Beyond T2 with three-electron density matrices: FNS, (6e, 6o)

The model geometry is Cs, with these bond lengths in Å: N–F 1.38; N–S 1.56. Angle: S–N–F 113°. H is the Coulomb Hamiltonian of 6 electrons in the 6 natural orbitals of a ¹A′ CASSCF/cc-pVDZ solution, with 13 inner orbitals (11 a′, 2 a″) kept full. This finite model is defined by its integrals in double precision, and its lower bounds say nothing about the continuum.

Orbitals (Cs labels; main atomic weights):
1 (a′): σ(N–S); N 2p 54%, S 3p 39%
2 (a′): σ(N–F); F 2p 63%, N 2p 35%
3 (a″): π(N–S); S 3p 50%, N 2p 48%
4 (a″): π*(N–S); N 2p 49%, S 3p 48%
5 (a′): σ*(N–F); N 2p 42%, F 2p 30%
6 (a′): σ*(N–S); S 3p 42%, N 2p 34%

The determinant Φ with occupations |222000⟩ lies at −551.2729 hartree. E is H's lowest singlet eigenvalue, in millihartree (mEh) from there, and −E will be called the correlation energy. How much of the gap that the two-electron conditions leave do the four three-electron conditions close, and which of them matter?

Energy bounds are rounded outwards (lower ones down, upper ones up). The gaps and percentages that follow come from the printed numbers, except the last sentence's shares, which are rounded to add up to 100%.

⟨H⟩ is linear in the one- and two-electron density matrices (the moments), so its minimum under conditions that every state obeys is a lower bound, here certified in interval arithmetic. The minimizing moments are called the optimum. With annihilators a, occupations n = a†a and their total N, ⟨B†B⟩ ≥ 0 for any linear combination B of monomials aa (D), a†a† (Q) or a†a (G). For aaa (T1) or a†aa (T2), the three-electron terms cancel in ⟨B†B + BB†⟩ ≥ 0. The moments are spin-invariant, and obey the sum rules ⟨X(N − 6)⟩ = ⟨XS_z⟩ = 0 for X = 1 or a†a.

Full CI (95 ¹A′ functions) gives a state Ψ with the leading weights |222000⟩ 0.910, |220200⟩ 0.043, |202020⟩ 0.017, |121101⟩ 0.012, |022002⟩ 0.0046, |211110⟩ 0.0020. Ψ proves E ≤ −122.2455 and is numerically exact, so a lower bound's gap to that is its own slack. With two-electron moments alone:
conditions | E ≥ | gap | gap over −E | seconds
DQG | −128.99 | 6.7445 | 5.5% | 0.1
DQG+T1 | −124.64 | 2.3945 | 2.0% | 0.2
DQG+T1+T2 | −122.685 | 0.4395 | 0.36% | 0.8

T1 and T2 each ask only that a sum of two squares be positive. With three-electron moments as further unknowns, each square can be held positive alone: ⟨B†B⟩ ≥ 0 for B of type aaa (D3) and a†a†a† (Q3), which add up to T1, and a†aa (E3) and a†a†a (F3), which add up to T2. The sum rules, now also with X = a†a†aa, tie the 20 electron triples to the 15 pairs. The unknowns grow from 204 to 1,579, and the new conditions are matrices of these sizes, by spatial symmetry.
operators | a′ | a″
D3, Q3, spin 1/2 | 36 | 34
D3, Q3, spin 3/2 | 8 | 12
E3, F3, spin 1/2 | 112 | 104
E3, F3, spin 3/2 | 44 | 46

Each line below adds some of them to DQG+T1+T2. An eigenvalue is the least value of a condition's mean square over B with coefficients of norm 1, and the last column has those below −10⁻⁵ of the conditions left out, at the optimum found. That optimum is uncertified. Its three-electron moments do not enter ⟨H⟩ and need not be unique, so one violated inequality can sometimes be mended at no cost, even where the whole condition cannot.
added | E ≥ | gap over −E | share of the DQG+T1+T2 gap closed | seconds | eigenvalues
D3 and Q3 | −122.685 | 0.36% | 0% | 4.6 | E3 −0.0042, F3 −0.0045
E3 | −122.2707 | 0.021% | 94% | 5.7 | D3 −0.00001, Q3 −0.00018, F3 −0.00028
F3 | −122.2791 | 0.027% | 92% | 6.1 | D3 −0.00021, Q3 −0.00001, E3 −0.00034
E3 and F3 | −122.2540 | 0.0070% | 98% | 7.8 | –
all four | −122.2537 | 0.0067% | 98% | 8.0 | –

With D3 and Q3, the optimum violates F3, for example on orbitals 1 [σ(N–S)], 2 [σ(N–F)] and 5 [σ*(N–F)]. Take B₁ = a†₁↑a†₅↑a₂↓ and B₂ = a†₁↑a†₂↑a₅↓.
rounded mean of | Ψ | optimum
B₁†B₁ = (1−n₁↑)n₂↓(1−n₅↑) = n₂↓ − n₁↑n₂↓ − n₂↓n₅↑ + n₁↑n₂↓n₅↑ | 0.01257 | 0.01303
B₂†B₂ = (1−n₁↑)(1−n₂↑)n₅↓ | 0.00038 | 0.00021
B₁†B₂ = −(1−n₁↑)a†₂↑a†₂↓a₅↓a₅↑ | 0.00201 | 0.00188
In the last column the cross term's size exceeds the Cauchy–Schwarz limit √(0.01303×0.00021) = 0.00165. For B = B₁ − 6B₂, ⟨B†B⟩ = 0.01303 + 36×0.00021 − 12×0.00188 = −0.00197, against 0.00213 in Ψ. T2 lets this pass, because the optimum's ⟨BB†⟩ is about 33, which makes up for it. Imposing this 2×2 block alone gains next to nothing.

The optima can be compared with Ψ. In this selection, n with no arrow counts both spins, and S is an orbital's spin.
rounded mean of | Ψ | all four | DQG+T1+T2 | DQG
n₁ | 1.968 | 1.968 | 1.967 | 1.964
n₂ | 1.955 | 1.955 | 1.954 | 1.951
n₃ | 1.892 | 1.892 | 1.892 | 1.881
n₄ | 0.108 | 0.108 | 0.108 | 0.119
n₅ | 0.047 | 0.047 | 0.047 | 0.050
n₆ | 0.030 | 0.030 | 0.031 | 0.035
a†₄↑a†₄↓a₃↓a₃↑ | −0.205 | −0.205 | −0.204 | −0.218
a†₅↑a†₅↓a₂↓a₂↑ | −0.134 | −0.134 | −0.134 | −0.140
a†₆↑a†₆↓a₁↓a₁↑ | −0.072 | −0.072 | −0.073 | −0.083
S₃·S₄ | −0.010 | −0.010 | −0.010 | −0.009
S₁·S₆ | −0.009 | −0.009 | −0.009 | −0.010

So −122.2537 ≤ E ≤ −122.2455. The three-electron conditions divide the gap by about 0.4395/0.0082 = 54, for 10 times the run time. What is left is the sum of the certificate's squares in Ψ. In the one found, before rounding, F3 holds 51%, E3 holds 45% and the others 4%.